The monomer–dimer gas on the trillium lattice with two types of bond

The infinite trillium lattice has sites A, B, C and D in each cell (r₁,r₂,r₃). With a bare letter meaning cell 0, the bonds of type 1 are the translates of A–C, A–C(0,0,−1), A–D(0,1,−1), A–D(1,1,−1), B–C, B–C(−1,0,0), B–D and B–D(0,0,−1); those of type 2 are the translates of A–B, A–B(0,1,0), C–D(1,0,0) and C–D(1,1,0). Dimers cover bonds, no two sharing a site, with activity z on type 1 and 2z on type 2, where z = 1/4. Bound the pressure p = lim (ln Z)/N per site.

Bounds are rounded outwards (lower ones down, upper ones up). Gaps and percentages come from the printed numbers.

By Heilmann–Lieb the matching polynomial's roots are real, with squares x ≤ 4×7 = 28, as a path continues along bonds of total weight at most 7. So p is the mean of g(x) = ½ ln(1 + (1/4)x), whose derivatives alternate in sign. By Godsil, ⟨xᵏ⟩ counts closed walks of length 2k on the tree of self-avoiding paths, each outward step weighted by its activity over z.

From any site, the paths of 1, 2, … steps weigh 8, 52, 328, 2076, 13016, and the closed walks of 2, 4, … steps 8, 8² + 4×7 + 2×2×6 = 116, 8³ + 2×8×52 + 4×7² + 2×2×6² + 328 = 2012, then 38156 and 763768.
With four rings of 3 bonds per cell, of total weight 8, the mean first departs from that on the tree of all non-reversing paths at k = 3: 2024 − 6×8/4 = 2012.

For k = 0, 1, …, the moments mₖ = ⟨xᵏ⟩ begin 1, 8, 116, 2012, 38156, 763768, 15854024, 337800772. The means of (28 − x)xᵏ begin 20, 108, 1236, 18180, 304600, 5531480.

A Gauss, Radau or Lobatto rule replaces the spectrum by a few weighted nodes with the same moments up to order K, fixing none, one or both ends of x's range as nodes. The others are the roots of a polynomial that is orthogonal under the weight which vanishes at those ends. The rule integrates a Hermite interpolant of g, whose remainder has one sign, so rules with a node at 0 give lower bounds and the others upper bounds.
K = 1: Lobatto gives (5/7) g(0) + (2/7) g(28), so p ≥ 0.297.
   Gauss gives g(8), so p ≤ 0.550.
K = 2: Radau gives (13/29) g(0) + (16/29) g(29/2), so p ≥ 0.422.
   Radau gives (100/113) g(27/5) + (13/113) g(28) ≈ 0.378 + 0.120, so p ≤ 0.498.
K = 3: Lobatto gives (272/721) g(0) + 0.5700 g(103/9) + (55/1043) g(28) ≈ 0 + 0.3850 + 0.0548, so p ≥ 0.439.
   Gauss, from the roots of 13x² − 271x + 660, gives 0.6593 g(2.816) + 0.3407 g(18.03) ≈ 0.176 + 0.291, so p ≤ 0.467.
K = 4: Radau, from the roots of 55x² − 1497x + 7874, gives 0.2893 g(0) + 0.48427 g(7.1250) + 0.226425 g(20.0932) ≈ 0 + 0.24768 + 0.20329, so p ≥ 0.4509.
   Radau, from the roots of 8x² − 141x + 267, gives 0.5854 g(2.158) + 0.3887 g(15.47) + (67/2591) g(28) ≈ 0.1263 + 0.3076 + 0.0269, so p ≤ 0.4608.
K = 5: Lobatto, from the roots of 9078x² − 217215x + 957775, gives 0.2579 g(0) + 0.4532 g(5.830) + 0.2758 g(18.10) + 0.01309 g(28) ≈ 0 + 0.2037 + 0.2357 + 0.0136, so p ≥ 0.4530.
   Gauss, from the roots of 6834x³ − 229157x² + 1877849x − 2190588, gives 0.47496 g(1.3937) + 0.36594 g(10.756) + 0.15910 g(21.382) ≈ 0.07099 + 0.23884 + 0.14699, so p ≤ 0.4569.
K = 6: Radau, from the roots of 547647x³ − 21788226x² + 243693535x − 665819785, gives 0.21303 g(0) + 0.38623 g(4.049) + 0.28350 g(13.51) + 0.11724 g(22.22) ≈ 0 + 0.1350 + 0.2093 + 0.1102, so p ≥ 0.4545.
   Radau, from the roots of 5187516x³ − 157011150x² + 1126928515x − 1097576955, gives 0.434089 g(1.1517) + 0.357557 g(9.245) + 0.201675 g(19.87) + 0.00667921 g(28) ≈ 0.05492 + 0.21406 + 0.18013 + 0.00694, so p ≤ 0.4561.

Gaps are relative to the last row's midpoint, p ≈ 0.455, and K = 9 is skipped.
K | p ≥ | p ≤ | gap/p
6 | 0.4545 | 0.4561 | 0.35%
7 | 0.45486 | 0.45547 | 0.13%
8 | 0.45510 | 0.45535 | 0.055%
10 | 0.455189 | 0.455233 | 0.0097%
11 | 0.455197 | 0.455216 | 0.0042%
These rules and 11 exact moments took 2 s. The Mayer series begins 1 − 29/16 + 503/96 − 9539/512 ≈ −14.20, with growing terms. At K = 8, knowing only x ≤ 56 gives p ≤ 0.45542, and having no ceiling p ≤ 0.45547, which multiply the gap by 1.3 and 1.5.

The covered share of the sites is ρ = ⟨zx/(1 + zx)⟩. Its derivatives in x alternate too, and the rules without the top node are Padé approximants. These are the first few.
ρ ≤ 8z/(1 + 8z) ≤ 0.6667
ρ ≥ 16z/(2 + 29z) ≥ 0.4324
ρ ≤ (104z + 660z²)/(13 + 271z + 660z²) ≤ 0.5513
ρ ≥ (440z + 5596z²)/(55 + 1497z + 7874z²) ≥ 0.4989
ρ ≤ (54672z + 1040512z² + 2190588z³)/(6834 + 229157z + 1877849z² + 2190588z³) ≤ 0.5236
K = 11 gives 0.51581 ≤ ρ ≤ 0.51598. The Bethe approximation, which ignores rings, gives p ≈ 0.45591, and that lies 0.15% of p above the upper bound.